Temple's inequality for a linear rotor in an axial field

(a) A linear rotor has H = L² + V with V = −cos θ + (1/4) cos³θ, in units of its rotational constant. E₀ is its lowest energy. Enclose E₀ from the mean and variance of H in simple states, with a proved bound on the next level.
(b) As in (a), with V = −cos θ + cos³θ.

Bounds are rounded outwards (lower ones down, upper ones up), and energy variances are rounded up. Gaps and percentages come from the rounded numbers as printed.

(a) The ground state has no node, so work among functions of θ alone. Here ∇²ψ = ψ″ + ψ′ cot θ, with weight sin θ. With c = cos θ ∈ [−1, 1], V = c³/4 − c.

Let E₁ be the next level in this sector. Without V, level n is n(n + 1). Since
  V + 3/4 = c³/4 − c + 3/4 = (1 − c)[(1 − c)(c/4 + 1/2) + 1/4] ≥ 0
min–max gives E₁ ≥ 2 − 3/4 = 5/4.

If E₁ ≥ ρ, then (H − E₀)(H − ρ) ≥ 0, so a state of mean energy η < ρ and variance σ² gives Temple's bounds η − σ²/(ρ − η) ≤ E₀ ≤ η. Take ρ = 5/4.

For ψ = 1 + c/3, Hψ = c⁴/12 + c³/4 − c²/3 − c/3. Averaging over the normalized measure, ⟨cⁿ⁺²⟩/⟨cⁿ⟩ = (n + 1)/(n + 3) and odd moments vanish, so ⟨c²⟩ = 1/3, ⟨c⁴⟩ = 1/5, ⟨c⁶⟩ = 1/7 and ⟨c⁸⟩ = 1/9. Then
  ‖ψ‖² = ⟨c²/9 + 2c/3 + 1⟩ = 1/27 + 1 = 28/27
  (ψ, Hψ) = ⟨c⁵/36 + c⁴/6 + 5c³/36 − 4c²/9 − c/3⟩ = 1/30 − 4/27 = −31/270
  ‖Hψ‖² = ⟨c⁸/144 + c⁷/24 + c⁶/144 − 2c⁵/9 − c⁴/18 + 2c³/9 + c²/9⟩ = 1/1296 + 1/1008 − 1/90 + 1/27 = 157/5670
so η = (−31/270)/(28/27) = −31/280 and σ² = (157/5670)/(28/27) − (31/280)² < 0.0145. Thus E₀ ≥ −31/280 − 0.0145/(5/4 + 31/280) > −0.1214.

So −0.1214 ≤ E₀ ≤ −0.1107, a gap of 1.7% of the zero-point energy (0.635). Numerically (uncertified) E₀ ≈ −0.11540. On the same scale the lower bound misses it by 0.94%, and the upper by 0.74%. Weinstein's η − σ, which is first order in σ, gives only E₀ ≥ −0.2312 for this state.

(b) With c = cos θ ∈ [−1, 1], V = c³ − c.

Without V, level n is n(n + 1). Since
  V + 2/5 = c³ − c + 2/5 = (c − 3/5)²(c + 11/10) + (1/10)(c − 1/5)² ≥ 0
min–max gives E₁ ≥ 2 − 2/5 = 8/5.

Take ρ = 8/5.

For ψ = 1 + c/4, Hψ = c⁴/4 + c³ − c²/4 − c/2. Averaging over the normalized measure, ⟨cⁿ⁺²⟩/⟨cⁿ⟩ = (n + 1)/(n + 3) and odd moments vanish, so ⟨c²⟩ = 1/3, ⟨c⁴⟩ = 1/5, ⟨c⁶⟩ = 1/7 and ⟨c⁸⟩ = 1/9. Then
  ‖ψ‖² = ⟨c²/16 + c/2 + 1⟩ = 1/48 + 1 = 49/48
  (ψ, Hψ) = ⟨c⁵/16 + c⁴/2 + 15c³/16 − 3c²/8 − c/2⟩ = 1/10 − 1/8 = −1/40
  ‖Hψ‖² = ⟨c⁸/16 + c⁷/2 + 7c⁶/8 − 3c⁵/4 − 15c⁴/16 + c³/4 + c²/4⟩ = 1/144 + 1/8 − 3/16 + 1/12 = 1/36
so η = (−1/40)/(49/48) = −6/245 and σ² = (1/36)/(49/48) − (6/245)² < 0.0267. Thus E₀ ≥ −6/245 − 0.0267/(8/5 + 6/245) > −0.0410.

So −0.0410 ≤ E₀ ≤ −0.0244, a gap of 4.6% of the zero-point energy (0.357). Numerically (uncertified) E₀ ≈ −0.02822. On the same scale the lower bound misses it by 3.6%, and the upper by 1.1%. Weinstein's η − σ, which is first order in σ, gives only E₀ ≥ −0.1879 for this state.